Raising a lower bound with many small moment matrices: 8 electrons in 6 orbitals of thymine with its C5–O6 bond stretched to 2.10 Å

Thymine (C₅H₆N₂O₂, SMILES Cc1c[nH]c(=O)[nH]c1=O, with its heavy atoms numbered from the left), with its C5–O6 bond stretched from 1.21 to 2.10 Å. Its heavy atoms lie in the xy plane. Bond lengths in Å: N4–C5 1.38; C5–N7 1.37. We keep 8 electrons in 6 localized RHF/6-31G orbitals, and freeze the other 58. Filled in the mean field: 1 = σ(C5–O6), 2 = s(O6), 3 = pz(O6), 4 = p(O6). Empty: 5 = πz*(N4–C5–N7), 6 = σ*(C5–O6).

Let a_p and b_p remove an up and a down electron from orbital p, and E_pq = a_p†a_q + b_p†b_q. Then H = Σ h_pq E_pq + ½ Σ (pq|rs) (E_pq E_rs − δ_qr E_ps) is defined by these rounded integrals, with h_pq = h_qp and (pq|rs) = (qp|rs) = (rs|pq). Any others are set to zero. That can drop small repulsion integrals. With that and the rounding, this H is only a model of the active space. Energies are in millihartree.
h11 = −3240, h22 = −5338, h33 = −4647, h44 = −4648, h55 = −2045, h66 = −4432, h12 = −160, h16 = 705, h26 = 115, h35 = −196
(11|11) = 608, (11|22) = 362, (11|33) = 355, (11|44) = 355, (11|55) = 467, (11|66) = 434, (22|22) = 796, (22|33) = 755, (22|44) = 755, (22|55) = 226, (22|66) = 708, (33|33) = 775, (33|44) = 698, (33|55) = 228, (33|66) = 660, (44|44) = 775, (44|55) = 226, (44|66) = 659, (55|55) = 521, (55|66) = 289, (66|66) = 706
(12|12) = 21, (13|13) = 8, (14|14) = 7, (15|15) = 54, (16|16) = 109, (23|23) = 153, (24|24) = 153, (25|25) = 2, (26|26) = 135, (34|34) = 38, (35|35) = 6, (36|36) = 35, (46|46) = 35, (56|56) = 11
(11|12) = 13, (11|16) = 92, (11|26) = −58, (11|35) = −9, (22|12) = 3, (22|16) = −157, (22|26) = 12, (22|35) = 47, (33|12) = 10, (33|16) = −140, (33|26) = −8, (33|35) = 48, (44|12) = 10, (44|16) = −140, (44|26) = −9, (44|35) = 41, (55|16) = 104, (55|26) = −34, (55|35) = −18, (66|12) = 13, (66|16) = −117, (66|26) = −23, (66|35) = 33
(12|16) = −7, (12|26) = −50, (13|15) = −8, (13|23) = 7, (13|36) = −14, (13|56) = −4, (14|24) = 7, (14|46) = −14, (15|23) = −8, (15|25) = −4, (15|56) = 23, (16|26) = −8, (16|35) = −19, (23|25) = 14, (23|36) = −8, (23|56) = −2, (24|46) = −8, (25|56) = −2, (26|35) = 4, (34|45) = 3, (36|56) = 3

E₀ is the lowest energy of this finite-basis H for 8 electrons with total spin 0. ⟨H⟩ is linear in the moments γ_pq = ⟨E_pq⟩ and Γ(pq|rs) = ⟨E_pq E_rs⟩ − δ_qr γ_ps, the spin-free one- and two-electron reduced density matrices (RDMs). As H is real, we can take the state to be real, with γ_pq = γ_qp and Γ(pq|rs) = Γ(rs|pq) = Γ(qp|sr). Minimizing ⟨H⟩ over all values of the moments that meet a chosen set of necessary conditions is a semidefinite program, and gives a lower bound (the variational 2-RDM method, or bootstrap).

Our operators are the excitations E_pq, the triplet excitations M_pq = √6 b_p†a_q, the singlet pairs S_pq = b_q a_p + b_p a_q, the triplet pairs T_pq = √6 a_q a_p, the hole pairs S† and T†, and c_p = √2 a_p and c†. The square roots only clear fractions. Averaging a state over all directions of its spin leaves γ and Γ unchanged, so we always do so, for trial states too. Then γ and Γ determine the averages of our operators' products. Normal ordering gives
⟨E_pq†E_rs⟩ = δ_pr γ_qs + Γ(qp|rs)
⟨M_pq†M_rs⟩ = 3δ_pr γ_qs − Γ(qp|rs) − 2Γ(qs|rp)

The N-representability conditions that we impose are:
- Sum rules, two for the number of electrons and one for the total spin: Σ γ_pp = 8, Σ_r Γ(pq|rr) = 7γ_pq and Σ_r Γ(pr|rq) = −2γ_pq.
- Box bounds: 0 ≤ γ_pp ≤ 2, 0 ≤ Γ(pp|qq) ≤ 4, and any other γ is within ±1 and Γ within ±2.
- ⟨A†A⟩ ≥ 0 for each single operator A above.
- The square O†O has ⟨O†O⟩ ≥ 0 for every real combination O of the operators in a chosen basis, so that their moment matrix ⟨A†B⟩ is positive semidefinite. It has a block for each type of operator, and the constant 1 counts as type E. Complete blocks give the P (S, T), Q (S†, T†) and G (E, M) conditions.

This H is small enough to diagonalize, so we do that first. To make a trial state, we take the main kets of the exact lowest state, and optimize and round their amplitudes. This trial state, which we don't normalize, gives an upper bound. In its kets, pq creates the singlet pair a_p†b_q† + a_q†b_p†, and pp creates a_p†b_p†.
ψ = 100|11 22 33 44⟩ − 10|11 22 44 66⟩ − 10|22 33 44 66⟩ − 9|11 22 33 66⟩ − 9|11 22 35 44⟩ + 9|16 22 35 44⟩ − 7|11 33 44 66⟩ − 6|22 33 44 55⟩ − 5|16 22 33 44⟩ + 3|15 22 36 44⟩ − 2|12 33 44 66⟩
Its energy is U ≈ −20468.377, and its correlation energy, counted from its first ket, is 36. The orbitals hold 1.95, 1.99, 1.94, 1.99, 0.04 and 0.09 electrons. By the gap we mean U minus the lower bound, and by a gain or loss a rise or fall of the lower bound. We also solve with complete blocks beforehand, and use that bound and E₀ to judge our progress and decide when to stop.

We start with these operators in the basis:
Complete blocks: S, S†, T, T†
The bound is then −20908.

Small matrices are cheaper than large ones, so instead of enlarging that basis we now choose small sets of operators of one type, and require each set's own moment matrix to be positive semidefinite. Sets may overlap. A step can start a new set, extend one, or merge two, and its cost is the number of new entries below the diagonal. At each step we look for moves that would rule out the current minimizer, and shortlist them by cheap estimates that use ψ. We try each candidate by solving again, and keep the one that gains most for its cost. Those that we show or work through are picked afterwards: the best of each sort of move, and a random sample of the others. Choices are made before rounding, and ties or very near ties are broken arbitrarily. Gains, losses and computed bounds follow from the rounded gaps, so a very small gain or loss shows as zero. Moments, matrix entries, weights and other diagnostics are each rounded from unrounded values, so they can disagree in the last digits, or show as zero when small. Numbers are computed in floating point unless they are called proved. Proved bounds are rounded outwards, and the windows between them come from the printed numbers, as do percentages. By the minimizer we mean the optimal moments, taken near their analytic centre if they aren't unique.

Steps 1 to 3, showing only what we keep:
step | gap | choice | cost | gain
1 | 440 | start {E16, E55, E66} | 3 | 63
2 | 377 | add E11 to {E16, E55, E66} | 3 | 97
3 | 279.9 | add the constant to {E11, E16, E55, E66} | 4 | 178.5

The dual solution is a certificate: it writes ⟨H⟩ as the bound plus nonnegative terms, such as weighted squares. A term's slack is its value in ψ, so the slacks add up to the gap and show where the bound, or ψ, falls short. In a tight certificate, an operator's square can therefore have a large weight only if the operator nearly annihilates ψ. A certificate's split into squares isn't unique, so squares that we quote in different places can come from different splits.

Step 4. The gap is 101.4. We try 18 candidates, and show 5.
Terms with most slack, taking at most one from each block: the square of S11† + 0.62 S66† + 0.51 S22† + 0.31 S26† + … with weight 42 has 38; the square of S16 + 0.68 S11 + 0.67 S55 + 0.24 S66 + … with weight 15 has 21.
The off-diagonal moments that lower the minimizer's energy most, relative to ψ, are γ16 = −0.18 (−0.11 in ψ; coefficient 1410 in ⟨H⟩, counting every term with this moment), Γ(16|66) = 0.40 (0.01 in ψ; coefficient −234 in ⟨H⟩) and Γ(11|16) = −0.56 (−0.12 in ψ; coefficient 184 in ⟨H⟩).
The minimizer has Γ(33|55) = 0.61 (0.05 in ψ), Γ(35|55) = 0.33 (0.00 in ψ; coefficient −36 in ⟨H⟩), Γ(35|53) = 0.61 (0.03 in ψ; coefficient 6 in ⟨H⟩), γ55 = 0.61 and Γ(55|55) = 0.18. For O = M35 + 0.5 M55,
⟨O†O⟩ = [3γ55 − 2Γ(33|55) − Γ(35|53)] + 0.25[3γ55 − 3Γ(55|55)] − 3Γ(35|55) = 0.00 + 0.32 − 0.99 = −0.67, against 0.034 in ψ.
candidate | a violated O | ⟨O†O⟩ | in ψ | cost | gain
add E61 to {1, E11, E16, E55, E66} | E16 + E55 + 0.7 E61 − 0.7 E66 | −0.75 | 0.85 | 5 | 51.7
start {E15, E65} | E15 − 0.7 E65 | −0.18 | 0.025 | 1 | 2.2
start {M11, M61} | M11 − 0.5 M61 | −0.49 | 1.1 | 1 | 4.1
start {M16, M66} | M66 + 0.7 M16 | −0.74 | 0.075 | 1 | 6.1
start {M35, M55} | M35 + 0.5 M55 | −0.67 | 0.034 | 1 | 7.9
We add E61 to {1, E11, E16, E55, E66}.

Step 5. The gap is 49.7. We try 19 candidates, and show 7.
Slack in each block or other part of the certificate, leaving out any that rounds to zero: E 17, S 5, S† 15, T† 13.
Terms with most slack: the square of E55 + 0.95 E11 + 0.76 E16 − 1.75 + … with weight 243 has 17; the square of T13† − 0.45 T15† − 0.38 T23† + 0.27 T56† + … with weight 34 has 10.
candidate | a violated O | ⟨O†O⟩ | in ψ | cost | gain
add E22 to {1, E11, E16, E55, E61, E66} | E55 + 0.9 E11 + 0.8 E16 + 0.5 E22 + 0.2 E61 − 2.6 | −0.020 | 0.084 | 6 | 1.6
add E35 to {1, E11, E16, E55, E61, E66} | E35 − 0.7 E16 − 0.6 E61 | −0.52 | 0.33 | 6 | 23.4
add E53 to {1, E11, E16, E55, E61, E66} | E16 − 0.4 E53 + 0.3 E61 | −0.34 | 0.23 | 6 | 16.6
start {E15, E63} | E15 + 0.3 E63 | −0.036 | 0.14 | 1 | 0.4
start {E16, E53} | E16 − 0.4 E53 | −0.18 | 0.16 | 1 | 1.6
start {E35, E61} | E35 − 0.5 E61 | −0.12 | 0.28 | 1 | 0.7
start {M21, M22} | M22 − 0.7 M21 | −0.037 | 0.0047 | 1 | 2.0
We add E35 to {1, E11, E16, E55, E61, E66}.

Step 6. The gap is 26.31. We try 21 candidates, and show 6.
Slack by part: single operators 0.4, E 12.4, S 2.1, S† 6.6, T† 4.8.
Terms with most slack: the square of E55 + 0.82 E11 + 0.77 E16 − 1.56 + … with weight 229 has 12; the square of S12† − S22† − 0.71 S11† − 0.56 S26† + … with weight 46 has 3.1.
The minimizer has Γ(15|63) = 0.071 (0.01 in ψ; coefficient 0 in ⟨H⟩), Γ(15|51) = −0.110 (−0.04 in ψ; coefficient 54 in ⟨H⟩), γ55 = 0.135, γ66 = 0.15, Γ(15|56) = 0.038, Γ(36|56) = −0.01, Γ(36|63) = −0.11 and Γ(56|65) = −0.06. For O = E15 − 0.8 E36 − 0.4 E65,
⟨O†O⟩ = [γ55 + Γ(15|51)] + 0.64[γ66 + Γ(36|63)] + 0.16[γ55 + Γ(56|65)] − 1.6Γ(15|63) − 0.8Γ(15|56) + 0.64Γ(36|56) = 0.025 + 0.026 + 0.012 − 0.114 − 0.030 − 0.006 = −0.087, against 0.021 in ψ.
candidate | a violated O | ⟨O†O⟩ | in ψ | cost | gain
add E22 to {1, E11, E16, E35, E55, E61, E66} | E55 + 0.8 E11 + 0.7 E16 + 0.5 E22 + 0.1 E61 − 2.5 | −0.018 | 0.034 | 7 | 1.82
add E53 to {1, E11, E16, E35, E55, E61, E66} | E16 − 0.3 E53 + 0.1 E61 | −0.053 | 0.064 | 7 | 6.50
start {E15, E36, E65} | E15 − 0.8 E36 − 0.4 E65 | −0.087 | 0.021 | 3 | 0.13
start {E26, E53} | E26 + 0.1 E53 | −0.0072 | 0.029 | 1 | 0.09
start {E26, E62} | E26 + 0.1 E62 | −0.0040 | 0.0030 | 1 | 0.09
start {M21, M22} | M22 − 0.7 M21 | −0.030 | 0.0047 | 1 | 1.47
We start {M21, M22}.

Step 7. The gap is 24.84. We try 19 candidates, and show 8.
The minimizer has Γ(15|51) = −0.119 (−0.04 in ψ; coefficient 54 in ⟨H⟩), Γ(15|63) = 0.044 (0.01 in ψ; coefficient 0 in ⟨H⟩), Γ(36|63) = −0.121 (−0.07 in ψ; coefficient 35 in ⟨H⟩), γ55 = 0.140 and γ66 = 0.160. For O = E15 − 0.8 E36,
⟨O†O⟩ = [γ55 + Γ(15|51)] + 0.64[γ66 + Γ(36|63)] − 1.6Γ(15|63) = 0.021 + 0.025 − 0.070 = −0.024, against 0.0070 in ψ.
candidate | a violated O | ⟨O†O⟩ | in ψ | cost | gain
add E22 to {1, E11, E16, E35, E55, E61, E66} | E55 + 0.8 E16 + 0.78 E11 + 0.6 E22 + 0.12 E61 − 2.6 | −0.015 | 0.041 | 7 | 1.79
add E26 to {1, E11, E16, E35, E55, E61, E66} | E26 − 0.4 E55 + 0.3 E66 | −0.014 | 0.025 | 7 | 0.89
add E53 to {1, E11, E16, E35, E55, E61, E66} | E16 − 0.3 E53 + 0.2 E61 + 0.1 E11 | −0.066 | 0.10 | 7 | 6.30
add E62 to {1, E11, E16, E35, E55, E61, E66} | E55 + 0.85 E11 + 0.8 E16 + 0.13 E61 − 0.06 E62 − 1.6 | −0.0028 | 0.041 | 7 | 1.97
start {E15, E36} | E15 − 0.8 E36 | −0.024 | 0.0070 | 1 | 0.01
start {E15, E51, E63} | E15 + 0.2 E63 + 0.1 E51 | −0.042 | 0.058 | 3 | 1.51
start {E15, E63} | E15 + 0.2 E63 | −0.019 | 0.061 | 1 | 0.61
start {M11, M66} | M11 + M66 | −0.094 | 0.022 | 1 | 0.21
We add E53 to {1, E11, E16, E35, E55, E61, E66}.

Step 8. The gap is 18.54. We try 20 candidates, and show 6.
The minimizer has Γ(16|61) = 0.042 (−0.02 in ψ; coefficient 109 in ⟨H⟩), γ11 = 1.866 (1.95 in ψ), Γ(66|66) = 0.110 (0.06 in ψ), γ66 = 0.158, Γ(11|11) = 1.811 and Γ(11|66) = 0.114. For O = M11 + M66,
⟨O†O⟩ = [3γ11 − 3Γ(11|11)] + [3γ66 − 3Γ(66|66)] − 2[Γ(11|66) + 2Γ(16|61)] = 0.165 + 0.144 − 0.396 = −0.087, against 0.022 in ψ.
candidate | a violated O | ⟨O†O⟩ | in ψ | cost | gain
add E12 to {1, E11, E16, E35, E53, E55, E61, E66} | E55 + 0.8 E11 + 0.7 E16 − 0.2 E12 + 0.1 E61 − 1.5 | −0.0022 | 0.032 | 8 | 0.91
add E62 to {1, E11, E16, E35, E53, E55, E61, E66} | (no short one found with round coefficients and a sizeable violation) | – | – | 8 | 1.68
add M12 to {M21, M22} | M22 + 0.2 M12 | −0.0036 | 0.0041 | 2 | 0.22
start {E13, E23} | E23 + 0.1 E13 | −0.00095 | 0.0091 | 1 | 0.03
start {M11, M66} | M11 + M66 | −0.087 | 0.022 | 1 | 0.36
start {M33, M55} | M33 + M55 | −0.12 | 0.020 | 1 | 0.29
We start {M11, M66}.

Step 9. The gap is 18.18. We try 22 candidates, and show 6.
Terms with most slack: the square of E55 + 0.87 E16 + 0.84 E11 − 1.59 + … with weight 215 has 8.8; the square of S11† + 0.84 S22† + 0.62 S26† − 0.45 S12† + … with weight 47 has 2.4; the square of T23† − 0.29 T15† − 0.28 T25† + 0.15 T36† + … with weight 41 has 1.9.
candidate | a violated O | ⟨O†O⟩ | in ψ | cost | gain
add E22 to {1, E11, E16, E35, E53, E55, E61, E66} | E55 + 0.8 E11 + 0.7 E16 + 0.52 E22 + 0.1 E61 − 2.55 | −0.0080 | 0.034 | 8 | 1.14
add E62 to {1, E11, E16, E35, E53, E55, E61, E66} | E55 + 0.84 E11 + 0.7 E16 + 0.1 E61 − 0.06 E62 − 1.59 | −0.0019 | 0.035 | 8 | 1.79
start {E26, E53} | E26 + 0.1 E53 | −0.010 | 0.029 | 1 | 0.25
start {E26, E53, E62} | E26 + 0.1 E53 + 0.1 E62 | −0.019 | 0.023 | 3 | 0.99
start {M25, M31, M65} | M25 + M65 + 0.9 M31 | −0.24 | 0.086 | 3 | 0.10
start {M31, M65} | M31 + M65 | −0.051 | 0.10 | 1 | 0.01
We start {E26, E53, E62}.

Step 10. The gap is 17.19. We try 23 candidates, and show 7.
The minimizer has Γ(26|62) = −0.15 (−0.08 in ψ; coefficient 135 in ⟨H⟩). For A = E26, B = E55 and C = E62,
⟨A†A⟩ = γ66 + Γ(26|62) = 0.0141
⟨A†B⟩ = Γ(26|55) = 0.0330, ⟨B†B⟩ = γ55 + Γ(55|55) = 0.152
⟨A†C⟩ = Γ(26|26) = −0.129, ⟨B†C⟩ = Γ(26|55) = 0.03, ⟨C†C⟩ = γ22 + Γ(26|62) = 1.84
So O = A − 0.2B + 0.07C has ⟨O†O⟩ = −0.0029, against 0.0031 in ψ.
candidate | a violated O | ⟨O†O⟩ | in ψ | cost | gain
merge {1, E11, E16, E35, E53, E55, E61, E66} and {E26, E53, E62} | E26 − 0.5 E55 + 0.4 E66 + 0.1 E62 | −0.030 | 0.029 | 14 | 1.92
add E62 to {1, E11, E16, E35, E53, E55, E61, E66} | E55 + 0.84 E11 + 0.7 E16 + 0.1 E61 − 0.05 E62 − 1.57 | −0.0011 | 0.034 | 8 | 1.24
add E55 to {E26, E53, E62} | E26 − 0.2 E55 + 0.07 E62 | −0.0029 | 0.0031 | 3 | 0.15
add E66 to {E26, E53, E62} | E26 + 0.1 E66 + 0.07 E62 + 0.05 E53 | −0.0024 | 0.0070 | 3 | 0.15
start {E26, E55, E66} | E26 − 0.6 E55 + 0.4 E66 | −0.021 | 0.040 | 3 | 0.06
start {M12, M22} | M22 + 0.2 M12 | −0.0033 | 0.0041 | 1 | 0.07
start {M33, M55} | M33 + M55 | −0.031 | 0.020 | 1 | 0.08
We add E62 to {1, E11, E16, E35, E53, E55, E61, E66}.

Step 11. The gap is 15.95. We try 21 candidates, and show 6.
The minimizer has Γ(12|22) = 0.020 (0.004 in ψ; coefficient 6 in ⟨H⟩). For A = M22 and B = M12,
⟨A†A⟩ = 3γ22 − 3Γ(22|22) = 0.0034
⟨A†B⟩ = −3Γ(12|22) = −0.059, ⟨B†B⟩ = 3γ22 − 2Γ(11|22) − Γ(12|21) = 0.38
So O = A + 0.2B has ⟨O†O⟩ = −0.0050, against 0.0041 in ψ.
candidate | a violated O | ⟨O†O⟩ | in ψ | cost | gain
merge {E26, E53, E62} and {1, E11, E16, E35, E53, E55, E61, E62, E66} | (no short one found with round coefficients and a sizeable violation) | – | – | 7 | 0.68
add E16 to {E26, E53, E62} | E26 + 0.15 E16 + 0.07 E62 | −0.0010 | 0.0015 | 3 | 0.18
add E61 to {E26, E53, E62} | E26 + 0.07 E62 + 0.04 E53 − 0.03 E61 | −0.0012 | 0.0038 | 3 | 0.14
add M12 to {M21, M22} | M22 + 0.2 M12 | −0.0050 | 0.0041 | 2 | 0.36
start {M12, M22} | M22 + 0.2 M12 | −0.0050 | 0.0041 | 1 | 0.30
start {M31, M63, M65} | M65 + 0.8 M31 + 0.1 M63 | −0.12 | 0.035 | 3 | 0.03
We start {M12, M22}.

Step 12. The gap is 15.65. We try 21 candidates, and show 6.
Slack by part: single operators 0.5, E 9.1, M 0.5, S 1.1, S† 2.9, T† 1.6.
The minimizer has Γ(55|66) = 0.146 (0.02 in ψ), γ11 = 1.873 (1.95 in ψ), Γ(15|63) = 0.053 (0.01 in ψ; coefficient 0 in ⟨H⟩), γ55 = 0.120, Γ(11|33) = 3.646, Γ(13|31) = −1.804, Γ(13|65) = 0.053 and Γ(56|65) = −0.053. For O = M31 + M65,
⟨O†O⟩ = [3γ11 − 2Γ(11|33) − Γ(13|31)] + [3γ55 − 2Γ(55|66) − Γ(56|65)] − 2[Γ(13|65) + 2Γ(15|63)] = 0.131 + 0.121 − 0.318 = −0.066, against 0.10 in ψ.
candidate | a violated O | ⟨O†O⟩ | in ψ | cost | gain
merge {E26, E53, E62} and {1, E11, E16, E35, E53, E55, E61, E62, E66} | (no short one found with round coefficients and a sizeable violation) | – | – | 7 | 0.64
add M22 to {M11, M66} | M11 + M22 + 0.9 M66 | −0.022 | 0.019 | 2 | 0.16
start {E11, E26, E33} | E26 − 0.5 E11 + 0.5 E33 | −0.0059 | 0.035 | 3 | 0.05
start {E25, E31} | E25 − 0.2 E31 | −0.0033 | 0.0024 | 1 | 0.03
start {M31, M65} | M31 + M65 | −0.066 | 0.10 | 1 | 0.02
start {M33, M55} | M33 + M55 | −0.023 | 0.020 | 1 | 0.06
We merge {E26, E53, E62} and {1, E11, E16, E35, E53, E55, E61, E62, E66}.

Step 13. The gap is 15.01. We try 18 candidates, and show 7.
candidate | a violated O | ⟨O†O⟩ | in ψ | cost | gain
merge {M21, M22} and {M12, M22} | M22 − 0.3 M21 + 0.1 M12 | −0.00078 | 0.0017 | 1 | 0.08
add M22 to {M11, M66} | M11 + M22 + M66 | −0.022 | 0.020 | 2 | 0.15
add M35 to {M11, M66} | M11 + 0.9 M66 + 0.6 M35 | −0.021 | 0.022 | 2 | 0.06
start {E15, E23} | E23 − 0.5 E15 | −0.0031 | 0.012 | 1 | 0.02
start {E15, E23, E51} | E23 − 0.6 E15 − 0.07 E51 | −0.010 | 0.013 | 3 | 0.07
start {M33, M35, M55} | M33 + M55 − 0.4 M35 | −0.036 | 0.021 | 3 | 0.10
start {M33, M55} | M33 + M55 | −0.022 | 0.020 | 1 | 0.07
We merge {M21, M22} and {M12, M22}.

Step 14, showing only what we keep:
step | gap | choice | cost | gain
14 | 14.93 | add M22 to {M11, M66} | 2 | 0.13

We stop here, because the gap meets our target of 14.84. We did try 18 more candidates, which would have gained up to 0.19, but we leave them out. We end with 3 sets and 51 entries, for which the bound is −20483.18 and the gap is 14.80:
set | loss if removed
1, E11, E16, E26, E35, E53, E55, E61, E62, E66 | 425
M12, M21, M22 | 0.47
M11, M22, M66 | 0.68
Merging all the sets of each type would take 55 entries and leave a gap of 14.79.

Completing every block, which gives all of P, Q and G, would leave a gap of 12.93. Adding the T1 and T2 conditions as well, ⟨O†O + OO†⟩ ≥ 0 for every cubic O, would leave 1.999.

The sum-of-squares certificate for the conditions that we chose, rounded to rational numbers and verified in exact arithmetic, proves E₀ ≥ −20483.18. These are some of its main squares:
weight | operator | slack
284 | S22† + 0.13 S33† + 0.13 S44† + 0.1 S66† + … | 0.1
215 | E55 + 0.89 E11 + 0.87 E16 − 1.69 + … | 8.4
62 | S55 + 0.17 S16 + 0.12 S11 − 0.04 S12 + … | 0.8
60 | S11† + 0.17 S66† + 0.13 S16† + 0.1 S55† + … | 2.0
43 | S44† + 0.1 S66† + 0.1 S33† − 0.08 S16† + … | 0.01
17 | T36† − 0.73 T15† − 0.29 T13† − 0.21 T25† + … | 0.5
To see why S22† and S66† go together, note that S22†|11 33 44 66⟩ = S66†|11 22 33 44⟩. These kets have amplitudes −7 and 100 in ψ, so they cancel in S22† + 0.07 S66†. Its square averages to 0.00036 in ψ, against 0.018 for S22† alone.
Note that S55|22 33 44 55⟩ = S11|11 22 33 44⟩. These kets have amplitudes −6 and 100 in ψ, so they cancel in S55 + 0.06 S11. Its square averages to 0.00052 in ψ, against 0.013 for S55 alone.
Note that S11†|22 33 44 66⟩ = S66†|11 22 33 44⟩. These kets have amplitudes −10 and 100 in ψ, so they cancel in S11† + 0.1 S66†. Its square averages to 0.014 in ψ, against 0.050 for S11† alone.

With the trial state, we have proved −20483.18 ≤ E₀ ≤ −20468.37, a window of 14.81, or 41% of ψ's correlation energy. Our earlier diagonalization gave E₀ ≈ −20470.18, so the lower bound is off by 13.00 and the upper by 1.81.